Onsager's bound for 72 line charges in a round harmonic trap

72 classical line charges (or point vortices) move in a plane: 20 of kind A (charge q = 1, stiffness s = 1), 2 of kind B (charge q = 1, stiffness s = 3), 10 of kind C (charge q = 1, stiffness s = 4) and 40 of kind D (charge q = 1, stiffness s = 6). A pair at distance r has the energy −qq′ ln r, and the trap gives each particle qsρ²/2, where ρ is its distance from the centre. A charge 10 of the same sign is fixed at the centre. Enclose the lowest energy E₀.

Bounds are rounded outwards (lower ones down, upper ones up). Percentage gaps come from the printed bounds.

Onsager's idea is to smear each charge over a disc of radius a. By Newton's theorem that can only lower the repulsions, and it adds the self-energy q²(1/8 − ½ ln a). The result is a charged fluid, whose energy is convex in its density, so it can't lie below the fluid's equilibrium.

The fluid. A layer that encloses the charge y balances at ρ² = y/s, and adds (y/2)(1 − ln(y/s)) per unit charge, whose integral is y²(3/8 − ¼ ln(y/s)). Stiffer kinds lie inside, with empty gaps between them.
kind | y | ρ | energy
D | 10 to 50 | 1.291 to 2.887 | −412.394
C | 50 to 60 | 3.536 to 3.873 | −446.165
B | 60 to 62 | 4.472 to 4.546 | −122.751
A | 62 to 82 | 7.874 to 9.055 | −2361.519
The total is −3342.829.

Smearing also raises a particle's trap energy by (1/4)qsa². The two costs are least at a² = q/s, when the disc has the fluid's density, and then total q²(3/8 − ½ ln a). The table uses the unrounded a.
kind | a | cost each | cost in all
A | 1 | 0.375 | 7.500
B | 0.5774 | 0.64965 | 1.299
C | 0.5 | 0.72157 | 7.216
D | 0.4082 | 0.82294 | 32.918
Subtracting 48.933 gives E₀ ≥ −3391.77.

The best of 300 numerical descents gives −3391.77 ≤ E₀ ≤ −3386.74. Its particles lie at these ρ:
kind | fluid | crystal | 2a | median distance to the nearest particle of any kind
A | 7.87–9.06 | 20 at 8.45–8.48 | 2.00 | 2.62
B | 4.47–4.55 | 2 at 4.39 | 1.15 | 1.80
C | 3.54–3.87 | 10 at 3.70–3.71 | 1.00 | 1.25
D | 1.29–2.89 | 15 at 1.60–1.79, 2 at 1.99, 23 at 2.41–2.64 | 0.82 | 0.68

Overlapping discs account for 1.8% of the gap (uncertified, from unrounded values): 52 DD pairs within 0.82, the closest at 0.66. The rest is the smeared crystal's energy above the fluid's. Relative to Σq² = 72, the gap is 7.0%. Other shapes, each at its best size, do no better:
smearing | lower bound | gap
hollow rings | −3395.24 | 12%
Gaussian clouds | −3393.16 | 8.9%
discs of one radius, 0.485 | −3395.88 | 13%